Lowest energy at 5 flux quanta per cell in an oblique lattice with plane group p2

A spinless charge in the infinite plane has H = (−i∇ − A)² + V, with

V = 0.2 C₁ + 0.1 C₂
C₁ = cos x
C₂ = cos(x + y)

The coordinates are the phases bᵢ·r of the cell's reciprocal basis, so ∇² = ∂x² + 0.5∂x∂y + 1.5∂y², with energies in units of ħ²b₁²/2m. Reciprocal vectors G = (h, j) have integer entries, and |G|² = h² + 0.5hj + 1.5j². Lengths are in units of 1/b₁. The field B = curl A is uniform, and B times the cell's area is 2π × 5. Bound the bottom E₀ of the spectrum.

Bounds are rounded outwards (lower ones down, upper ones up) unless marked ≈, and the factors exp(−X/2) and √(1 − exp(−X)) below are rounded up. Percentages come from the printed numbers.

The cell's area is 4π²/√1.4375, so B ≈ 0.9541004, and without V the Landau levels are (2n + 1)B. Term by term, V ≥ v = −(0.2×1 + 0.1×1) = −0.3. Hence E₀ ≥ B + v ≥ 0.654. By the diamagnetic inequality, E₀ is also at least its value with no field, which plane waves put above −0.022. To mix the two, let K = (−i∇ − A)² ≥ B and write H = 0.9K + (0.1K + V). The bracket is at least the bottom of −0.1∇² + V, which plane waves put above −0.128. So E₀ ≥ 0.9B − 0.128 ≥ 0.730, better than either.

Let P project on the lowest Landau level. It turns a wave exp(iG·r) into exp(−X/2) times a unitary, with X = |G|²/2B. These are the waves of V and V²:

wave | G² | sum of coefficients' sizes ≤ | X | exp(−X/2) ≤
C₁ | 1 | 1 | 0.524 | 0.770
C₂ | 3 | 1 | 1.572 | 0.456
C₃ = cos y | 1.5 | 1 | 0.786 | 0.676
C₄ = cos 2x | 4 | 1 | 2.096 | 0.351
C₅ = cos(2x + y) | 6.5 | 1 | 3.406 | 0.183
C₆ = cos(2x + 2y) | 12 | 1 | 6.29 | 0.044

So ‖PVP‖ ≤ 0.2×0.77 + 0.1×0.456 = 0.1996. Each wave leaks out of the level with amplitude √(1 − exp(−X)), so the squared coupling to higher levels is at most (0.2×0.639 + 0.1×0.891)² ≤ 0.0471. It's also at most ‖PV²P‖, and
V² = 0.025 + 0.02 C₃ + 0.02 C₄ + 0.02 C₅ + 0.005 C₆
makes that at most 0.025 + 0.02×0.676 + 0.02×0.351 + 0.02×0.183 + 0.005×0.044 ≤ 0.0495. The two blocks of H are at least B − 0.1996 ≥ 0.7545 and 3B + v ≥ 2.5623. The 2×2 matrix with that diagonal and squared coupling 0.0471 gives E₀ ≥ 0.728, which is no improvement. From above, the level's Gaussian state damps each wave by exp(−X). Centred at (1, 0)π, where C₁ ≈ −1.00 and C₂ ≈ −1.00, it gives E₀ ≤ 0.815.

The unitaries for (1, 0) and (0, 1) commute up to exp(±2πi × 1/5), so they reduce to 5×5 clock and shift matrices, times phases exp(iθ₁) and exp(iθ₂). Now let P keep N levels. At each θ, Ritz's method gives an upper bound. Any E < (2N + 1)B + v is a lower one if no eigenvalue falls below it on subtracting [PV²P − (PVP)²]/[(2N + 1)B + v − E] (Schur). The best state's energy is stationary in θ, so a grid of half-spacing δ misses it by at most ½Σ|V(G)|(|h| + |j|)²δ² ≈ 0.300δ², an allowance that the lower bounds include.

N | (2N + 1)B + v | E₀ ≥ | E₀ ≤ | width/(B − E₀) | allowance for θ | time
1 | 2.56 | 0.7855 | 0.7911 | 3.4% | 4.1×10⁻⁵ | 0.4 s
2 | 4.47 | 0.7874 | 0.7891 | 1.0% | 4.1×10⁻⁵ | 0.4 s
4 | 8.29 | 0.787682 | 0.787782 | 0.060% | 4.1×10⁻⁵ | 0.6 s
8 | 15.92 | 0.787688 | 0.787729 | 0.025% | 4.1×10⁻⁵ | 1.2 s

So 0.787688 ≤ E₀ ≤ 0.787729, and the lattice lowers the energy by between 0.166371 and 0.166413. The lowest level's upper bound alone finds 98% of the proved 0.166371. At other fields:

flux quanta | B | E₀ | B − E₀
0 | 0 | [−0.022, −0.021] | [0.021, 0.022]
3 | 0.5725 | [0.436, 0.437] | [0.135, 0.137]
5 | 0.9541004 | [0.787688, 0.787729] | [0.166371, 0.166413]
10 | 1.9082 | [1.694, 1.696] | [0.212, 0.215]